Classical Heisenberg spins on the square lattice, with J₁, J₃ and J₄

The infinite square lattice consists of the integer points (x, y), with metric R² = x² + y². Each site has a classical unit vector S in three dimensions, and H = Σ J Sᵢ·Sⱼ, counting each pair once, with couplings labelled by symmetry class.

class | R² | example | pairs per site
1 | 1 | (0,0) to (1,0) | 2
3 | 4 | (0,0) to (2,0) | 2
4 | 5 | (0,0) to (2,1) | 4

Bound the ground-state energy per site, E₀, for (J₁, J₃, J₄) = (−6, 2, 1), (2, 2, 1), (5, 1, 2) and (−20, −3, 19).

Decimal bounds are rounded outwards (lower ones down, upper ones up). The field that saturates the spins is rounded up, and gaps come from the printed bounds.

The Luttinger–Tisza method relaxes |S| = 1 on every site to ⟨|S|²⟩ = 1 on average. The energy is then a quadratic form in Fourier modes, so E₀ ≥ min λ(k), where λ is Λ = ½ Σ J e^(ik·r), summed over the separations r. Here k·r = ux + vy.
Λ = J₁(cos u + cos v) + J₃(cos 2u + cos 2v) + 2J₄(cos 2u cos v + cos u cos 2v)

Symmetric points of the zone give:
k₁ = (0°, 0°): 2J₁ + 2J₃ + 4J₄
k₂ = (180°, 0°): 2J₃
k₃ = (180°, 180°): 2J₃ − 2J₁ − 4J₄

For (−6, 2, 1), in terms of each class's mean C = ⟨Sᵢ·Sⱼ⟩, the energy per site is E = −12C₁ + 4C₃ + 4C₄ ≥ −20. A squared sum of the spins a, b, c, … of a cluster is never negative, and averaging it over the cluster's symmetry images constrains these means. Brackets give the classes of its pairs. Elaborate squares can do better than simple ones, but are listed only where they match the best bound from λ.
On the straight row a (0,0), b (1,0), c (2,0) [ab, bc in class 1; ac in 3], L₁ = ⟨|a − b + c|²⟩ = 3 − 4C₁ + 2C₃ ≥ 0.
On the 4-site cluster a (−1,−1), b (0,0), c (1,0), d (0,1) [bc, bd in 1; ab, cd in a further class 2, with R² = 2; ac, ad in 4], ⟨|a − b + c + d|²⟩ = 4 − 4C₁ + 4C₄, so L₂ = 1 − C₁ + C₄ ≥ 0. So E + 10 = 2L₁ + 4L₂ ≥ 0.
In floating point, λ = −4, 4, 12 at the symmetric points. A numerical search suggests the line k = (q, q). Along it, with t = cos q, λ = 8t³ + 8t² − 16t − 4, which is least at t = 0.5486. The least found is −9.0490, at k = (56.7°, 56.7°). A grid of N steps along each reciprocal period misses at most B(2π/N)²/8, where B sums bounds on Λ's second derivatives in those phases. With B = 48, the grids N = 8, 64, 8192 (refined only where needed, in interval arithmetic) have the least λ = −8.4853, −9.0480, −9.0490, and so prove E₀ ≥ −12.2, −9.106, −9.0491.
Coplanar spins at azimuth k·r on the site at r, with k = (56.7°, 56.7°), all at polar angle 90° (as whenever none is given), have C = (0.54902, −0.39715, −0.21804) and E ≤ −9.0490. So −9.0491 ≤ E₀ ≤ −9.0490. Relative to the size of the upper bound, the gaps were 121% (bonds), 11% (squares) and 0.0011% (Luttinger–Tisza, all from the grid and rounding). The lower bound used only ⟨|S|²⟩ = 1, so it holds for every mode. The uniform mode has eigenvalue −4, so at magnetization M, E ≥ −9.0491 + 5.0491M², and a field h ≥ 10.10, which adds −hM, saturates the spins.

For (2, 2, 1), E = 4C₁ + 4C₃ + 4C₄ ≥ −12.
On a (−1,0), b (0,0), c (1,0), d (0,2) [ab, bc in 1; ac, bd in 3; ad, cd in 4], ⟨|a + b + c + d|²⟩ = 4 + 4C₁ + 4C₃ + 4C₄, so L₃ = 1 + C₁ + C₃ + C₄ ≥ 0. So E + 4 = 4L₃ ≥ 0.
Here λ = 12, 4, −4 at the symmetric points. The least found is −4, at k₃.
Coplanar spins with k = (90°, 90°) have C = (0, −1, 0) and E = −4. So E₀ = −4. The gaps were 200% (bonds) and 0 (squares).

For (5, 1, 2), E = 10C₁ + 2C₃ + 8C₄ ≥ −20. Better, E + 16 = 2L₃ + 8(1 + C₁) + 6(1 + C₄) ≥ 0.
Here λ = 20, 2, −16 at the symmetric points. The least found is −16, at k₃.
Collinear spins with k = (180°, 180°) have C = (−1, 1, −1) and E = −16. So E₀ = −16. The gaps were 25% (bonds) and 0 (squares).

For (−20, −3, 19), E = −40C₁ − 6C₃ + 76C₄ ≥ −122.
On the rectangle a (0,0), b (2,0), c (0,1), d (2,1) [ac, bd in 1; ab, cd in 3; ad, bc in 4], ⟨|a − b − c + d|²⟩ = 4 − 4C₁ − 4C₃ + 4C₄, so L₄ = 1 − C₁ − C₃ + C₄ ≥ 0.
On (0,0), (2,0), (1,2) [ab in 3; ac, bc in 4], L₅ = ⟨|a + b + c|²⟩ = 3 + 2C₃ + 4C₄ ≥ 0. So E + 67 = 16L₂ + 24L₄ + 9L₅ ≥ 0.
Here λ = 30, −6, −42 at the symmetric points. A numerical search suggests the line k = (q, 0). Along it, with t = cos q, λ = 70t² + 18t − 58, which is least at t = −9/70, where it is −4141/70. The least found is −59.1571, at k = (97.4°, 0°). With B = 444, the grids N = 8, 64, 8192 have the least λ = −58, −59.0918, −59.1571, and so prove E₀ ≥ −92.3, −59.63, −59.1572.
Coplanar spins with k = (97.4°, 0°) have C = (0.43560, 0.01659, −0.54781) and E ≤ −59.1571. So −59.1572 ≤ E₀ ≤ −59.1571. The gaps were 106% (bonds), 13% (squares) and 0.00017% (Luttinger–Tisza, all from the grid and rounding).